Two proposed lower bounds for masses 5, 1 and ∞ and charges −1, −2 and 12

In the 3D continuum (ħ = 1), three particles with masses 5, 1 and ∞ and charges −1, −2 and 12 have
H = p₁²/10 + p₂²/2 + 2/r₁₂ − 12/r₁₃ − 24/r₂₃.
E is the bottom of the spectrum, with particle 3 fixed.
Test these claims.
(a) In exp(−60r₁₃ − 24r₂₃), H has a mean of −606.717 and a variance of 1313. The continuum starts at −360, so by Temple's inequality E ≥ −606.717 − 1313/(606.717 − 360).
(b) Particle 1 has at least −360, and screens particle 2's attraction from 24 to 22, so E ≥ −360 − 1·22²/2.

Final and intermediate bounds are rounded outwards (lower ones down, upper ones up) unless marked otherwise, with their coefficients rounded in the safe direction and a claim's variance up. The gap comes from the printed bounds.

1. A trial state. Any state's mean energy bounds E from above. Put r₁₂ = x + y, r₁₃ = x + z, r₂₃ = y + z, with volume r₁₂r₁₃r₂₃ dx dy dz. For the weight exp(−αx − βy − γz), let Π = αβγ. In units of 1/Π³, the overlap (the integral of 1) is 2(α + β + γ)(αβ + αγ + βγ) − 4Π, and the integral of 1/r₁₂ is 2α²β² + (α + β + γ)Π. By parts, ψ = e^(−F) has ⟨p²⟩ = ⟨∇²F⟩/2. Take ψ = exp(−13r₁₃/2 − 5r₂₃/2).
ψ² has (α, β, γ) = (13, 5, 18), Π = 1170 and overlap 2·36·389 − 4·1170 = 23328. 1/r₁₂ gives 2·65² + 42120 = 50570, 1/r₁₃ gives 2·234² + 42120 = 151632 and 1/r₂₃ gives 2·90² + 42120 = 58320.
Then p₁² gives (13/2)·151632 = 985608 and p₂² gives (5/2)·58320 = 145800. The kinetic energy is 0.1·985608 + (1/2)·145800 = 171460.8 and the net attraction is −2·50570 + 12·151632 + 24·58320 = 3118124.
Multiplying the exponents by λ gives ⟨H⟩ ≤ 7.35λ² − 133.664λ. At λ ≈ 9.093, E ≤ −133.664²/(4·7.35) ≤ −607.68.

2. A bound that holds. Without 2/r₁₂ the ground state is exp(−60r₁₃ − 24r₂₃), at −360 − 288 = −648, and the next level is 216 higher. The bare ground state has ⟨r₁₂⟩ = 3/120 + 3/48 − (3·60² + 7·60·24 + 3·24²)/(2·84³) ≤ 0.06843, so by Cauchy–Schwarz 2/r₁₂ is at least 2/0.06843 times its projector. That lifts this one state and leaves the next level where it is.
E ≥ −648 + min(2/0.06843, 216) ≥ −618.78.

3. The claims.
(a) comes to about −612.04, which the bounds here don't decide. The argument fails. Temple needs a lower bound on the second level, and the tail −22/r puts infinitely many levels below −360. Dropping the repulsion proves only that the second level is at least −432.
(b) comes to −602, and is false: the trial state lies at least 5.68 below it. By Newton's theorem 2/r₂₃ is the most that a spherical cloud can repel, so this is an upper bound.

Result: −618.78 ≤ E ≤ −607.68. The gap is 1.8% of the trial state's total binding, 607.68.